A ladder of bounds on the lowest ¹A′, ³A′ and ³A″ levels of BLiH⁷⁺ (isosceles triangle with apex angle 90°, R = 0.8 bohr)

Two electrons move in the continuum around fixed nuclei: B and H are each a distance R from Li, at an angle of 90°, where R = 0.8. In atomic units Ĥ = h₁ + h₂ + 1/r₁₂, with h = −∇²/2 − 5/r_B − 3/r_Li − 1/r_H. Energies omit the nuclear repulsion, 3/0.8 + 15/0.8 + 5/1.1314 ≈ 26.919. The point group is Cs, with B at (0.37, 0, 0), Li at (−0.41, −0.19, 0) and H at (−0.60, 0.58, 0). In each of the sectors ¹A′ (totally symmetric), ³A′ and ³A″ (transforming like z), the levels are E₀ ≤ E₁ ≤ …, with each multiplet counted once. Enclose E₀.

Bounds are rounded outwards (lower ones and ρ down, upper ones up). Percentage gaps come from the printed numbers.

The simplest bound unites the centres. With the hydrogen-like g_A = −∇²/2 − 9/r_A, h = (5/9)g_B + (1/3)g_Li + (1/9)g_H, so dropping the repulsion and filling each g's shells gives at least −81 for singlets (1s²) and −50.625 for triplets (1s 2s). The states of h below −2.05 are counted by the eigenvalues above 1 of its Birman–Schwinger kernel. Expanding that in 1950 Sturmians, with a bound on the rest, shows that eigenvalue number 30 is at most 0.965, so there are only 29: 19×a′ + 10×a″. Gaussian orbitals |i⟩ approximate those, and 5×a′ + 2×a″ more allow for correlation. Bounds on their residuals prove h ≥ Σ eᵢ|i⟩⟨i| − 2.05(1 − P), where P projects on all 36. These are the main ones used below, with their radius about the centre of charge, their mean inverse distance from each kind of centre (which shows where they sit) and their e:

orbital | √⟨r²⟩ | ⟨1/r_B⟩ | ⟨1/r_Li⟩ | ⟨1/r_H⟩ | e
1a′ | 0.477 | 4.86 | 1.38 | 0.92 | −17.310
2a′ | 0.633 | 1.64 | 3.22 | 1.28 | −11.186
3a′ | 0.870 | 1.35 | 1.27 | 1.39 | −7.406
1a″ | 0.876 | 1.43 | 1.21 | 0.90 | −7.076
4a′ | 1.2 | 1.36 | 0.88 | 0.72 | −6.027
5a′ | 1.1 | 1.24 | 1.30 | 0.98 | −5.092
2a″ | 1.3 | 0.97 | 0.99 | 0.83 | −4.452
3a″ | 1.4 | 0.81 | 0.80 | 0.78 | −3.999
4a″ | 1.9 | 0.73 | 0.67 | 0.56 | −3.550

¹A′ has 24·25/2 (a′⊗a′) + 12·13/2 (a″⊗a″) = 378 configurations. ³A′ has 24·23/2 (a′⊗a′) + 12·11/2 (a″⊗a″) = 342 configurations. ³A″ has 24·12 (a′⊗a″) = 288 configurations. Without repulsion a configuration has its bare energy, the sum of its e. A state with an electron outside P is only known to lie above −17.310 − 2.05 = −19.360, a ceiling on every bound from these orbitals. Bazley's projection restores part of the repulsion: by Cauchy–Schwarz, 1/r₁₂ is at least the operator that is (Q r₁₂ Q)⁻¹ on a set Q of configurations and 0 elsewhere, so that replacement lowers every level.

Alone in Q, a configuration is lifted by 1/⟨r₁₂⟩, which is less than its true ⟨1/r₁₂⟩, while the others stay at their bare energies. The lowest few are:

sector | configuration | bare | ⟨r₁₂⟩ | bare + 1/⟨r₁₂⟩ | ⟨1/r₁₂⟩
¹A′ | (1a′)² | −17.310 − 17.310 = −34.620 | 0.4557 | −32.43 | 3.02
¹A′ | 1a′ 2a′ | −17.310 − 11.186 = −28.496 | 0.7935 | −27.24 | 1.71
¹A′ | 1a′ 3a′ | −17.310 − 7.406 = −24.716 | 0.8991 | −23.60 | 1.43
¹A′ | 1a′ 4a′ | −17.310 − 6.027 = −23.337 | 1.060 | −22.39 | 1.31
³A′ | 1a′ 2a′ | −17.310 − 11.186 = −28.496 | 0.8958 | −27.38 | 1.26
³A′ | 1a′ 3a′ | −17.310 − 7.406 = −24.716 | 0.9616 | −23.68 | 1.23
³A′ | 1a′ 4a′ | −17.310 − 6.027 = −23.337 | 1.090 | −22.42 | 1.09
³A′ | 1a′ 5a′ | −17.310 − 5.092 = −22.402 | 1.182 | −21.56 | 1.06
³A″ | 1a′ 1a″ | −17.310 − 7.076 = −24.386 | 0.9298 | −23.31 | 1.27
³A″ | 1a′ 2a″ | −17.310 − 4.452 = −21.762 | 1.306 | −21.00 | 0.923
³A″ | 1a′ 3a″ | −17.310 − 3.999 = −21.309 | 1.425 | −20.61 | 0.812
³A″ | 1a′ 4a″ | −17.310 − 3.550 = −20.860 | 1.789 | −20.30 | 0.696

With Q made of all configurations of the lowest orbitals (31 s in all), each sector's first two levels are bounded as follows:

orbitals | size of Q in ¹A′ | E₀ ≥ | E₁ ≥ | size of Q in ³A′ | E₀ ≥ | E₁ ≥ | size of Q in ³A″ | E₀ ≥ | E₁ ≥
1 | 1 | −32.426 | −28.496 | 0 | −28.496 | −24.716 | 0 | −24.386 | −21.762
2 | 3 | −32.352 | −27.148 | 1 | −27.380 | −24.716 | 0 | −24.386 | −21.762
3 | 6 | −32.348 | −27.146 | 3 | −27.380 | −23.676 | 0 | −24.386 | −21.762
4 | 7 | −32.343 | −27.145 | 3 | −27.380 | −23.676 | 3 | −23.310 | −21.762
6 | 16 | −32.288 | −27.096 | 10 | −27.344 | −23.666 | 5 | −23.300 | −21.762
9 | 31 | −32.274 | −27.078 | 22 | −27.336 | −23.647 | 14 | −23.284 | −21.309
13 | 55 | −32.270 | −27.077 | 42 | −27.335 | −23.619 | 36 | −23.255 | −20.975
29 | 245 | −32.248 | −27.056 | 216 | −27.324 | −23.606 | 190 | −23.240 | −20.943
32 | 308 | −32.164 | −27.000 | 276 | −27.292 | −23.596 | 220 | −23.236 | −20.942
36 | 378 | −32.025 | −26.933 | 342 | −27.273 | −23.561 | 288 | −23.188 | −20.903

For a normalized ψ of K symmetrized correlated Gaussians, λ = ⟨Ĥ⟩ is an upper bound and r = (Ĥ − λ)ψ is the residual. If λ < ρ ≤ E₁, then (Ĥ − E₀)(Ĥ − ρ) ≥ 0, which gives Temple's E₀ ≥ λ − ‖r‖²/(ρ − λ). Even with half its kinetic energy, h is certified to stay above −32. So with T the electrons' kinetic energy and any s > 0, Ĥ + c ≥ (T + s)/2 for c = 64 + s/2. Dividing the product by Ĥ + c discounts the residual's short wavelengths, and gives the weighted bound E₀ ≥ λ − μ(ρ + c)/(ρ − λ) for a certified μ ≥ 2⟨r|(T + s)⁻¹|r⟩. Both norms are rounded up far enough to cover the rounding of λ.

¹A′ has ρ = −26.933, s = 20 and c = 74:

K | λ | ‖r‖² | μ | Temple's bound | weighted bound | seconds
4 | −31.445 | 199 | 0.480 | −75.6 | −36.453 | 0.2
8 | −31.672 | 108 | 0.133 | −54.5 | −32.993 | 0.5
16 | −31.728 | 67.6 | 0.0281 | −45.9 | −32.004 | 0.9
32 | −31.7399 | 29.5 | 0.00412 | −37.88 | −31.7803 | 1.9
64 | −31.74144 | 11.2 | 0.000464 | −34.08 | −31.74599 | 5.0
128 | −31.741617 | 4.77 | 4.25×10⁻⁵ | −32.734 | −31.742033 | 14
256 | −31.7416303 | 2.43 | 6.00×10⁻⁶ | −32.247 | −31.7416891 | 49

In the last row ρ − λ = 4.8086303, so the weighted bound subtracts 6.00×10⁻⁶·47.067/4.8086303 ≤ 0.0000588.

³A′ has ρ = −23.561, s = 20 and c = 74:

K | λ | ‖r‖² | μ | Temple's bound | weighted bound | seconds
4 | −26.927 | 160 | 0.448 | −74.5 | −33.641 | 0.2
8 | −27.132 | 105 | 0.154 | −56.6 | −29.308 | 0.4
16 | −27.199 | 64.3 | 0.0452 | −44.9 | −27.826 | 0.9
32 | −27.222 | 37.8 | 0.00966 | −37.6 | −27.356 | 2.2
64 | −27.2264 | 11.9 | 0.00101 | −30.48 | −27.2403 | 5.3
128 | −27.22687 | 3.57 | 0.000103 | −28.201 | −27.22829 | 16
256 | −27.226914 | 2.28 | 1.54×10⁻⁵ | −27.849 | −27.227126 | 50

In the last row ρ − λ = 3.665914, so the weighted bound subtracts 1.54×10⁻⁵·50.439/3.665914 ≤ 0.000212.

³A″ has ρ = −20.903, s = 20 and c = 74:

K | λ | ‖r‖² | μ | Temple's bound | weighted bound | seconds
4 | −22.918 | 123 | 0.284 | −84.0 | −30.402 | 0.3
8 | −23.081 | 77.1 | 0.0977 | −58.5 | −25.463 | 0.6
16 | −23.127 | 43.7 | 0.0225 | −42.8 | −23.665 | 1.5
32 | −23.137 | 20.8 | 0.00442 | −32.45 | −23.243 | 3.4
64 | −23.1393 | 9.93 | 0.00103 | −27.58 | −23.1638 | 8.1
128 | −23.13974 | 3.75 | 0.000211 | −24.82 | −23.14475 | 23
256 | −23.13981 | 3.27 | 4.59×10⁻⁵ | −24.61 | −23.14090 | 84

In the last row ρ − λ = 2.23681, so the weighted bound subtracts 4.59×10⁻⁵·53.097/2.23681 ≤ 0.00109.

Here are the lower bounds together. In brackets is each one's gap to the best upper bound, relative to the ionization energy (the ion's ground energy, from a separate trial function, less this level's upper bound: −17.288 + 31.741 = 14.453 for ¹A′, −17.288 + 27.226 = 9.938 for ³A′, −17.288 + 23.139 = 5.851 for ³A″).

method | ¹A′ | ³A′ | ³A″
united centres | −81 (341%) | −50.625 (235%) | −50.625 (470%)
bare | −34.620 (20%) | −28.496 (13%) | −24.386 (21%)
Bazley, one configuration | −32.426 (4.7%) | −27.380 (1.5%) | −23.311 (2.9%)
Bazley, 36 orbitals | −32.025 (2.0%) | −27.273 (0.46%) | −23.188 (0.82%)
Temple | −32.247 (3.5%) | −27.849 (6.3%) | −24.61 (25%)
weighted | −31.7416891 (0.00041%) | −27.227126 (0.0021%) | −23.14090 (0.019%)
E₀ ∈ | [−31.7416891, −31.7416303] | [−27.227126, −27.226914] | [−23.14090, −23.13981]

³A′ − ¹A′ is in [4.5145043, 4.5147751], and the first row whose bound on ³A′ proves that order is "bare". ³A″ − ¹A′ is in [8.6007303, 8.6018791], and the first row whose bound on ³A″ proves that order is "bare". Adding at least 26.919 for the centres puts ¹A′ above −4.823, at least 17.149 above separated ground-state B³⁺ + Li³⁺ + H⁺ (at most −(5 − 5/16)² ≤ −21.972, by a screened 1s² trial function). Adding at least 26.919 for the centres puts ³A′ above −0.309, at least 16.691 above separated ground-state B⁴⁺ + Li²⁺ + H⁺ (−25/2 − 9/2 = −17). The lowest triplet is ³A′, as the same methods give ³A″ ≥ −23.14090. The last trial functions have these means, which are not bounds (Σ runs over the electrons, and equivalent centres are averaged):

state | kinetic energy | r₁₂ | 1/r₁₂ | Σ1/r_B | Σ1/r_Li | Σ1/r_H
¹A′ | 20.989 | 0.516 | 2.654 | 8.951 | 2.919 | 1.873
³A′ | 19.599 | 0.922 | 1.221 | 6.424 | 4.573 | 2.208
³A″ | 15.776 | 1.00 | 1.176 | 6.113 | 2.569 | 1.822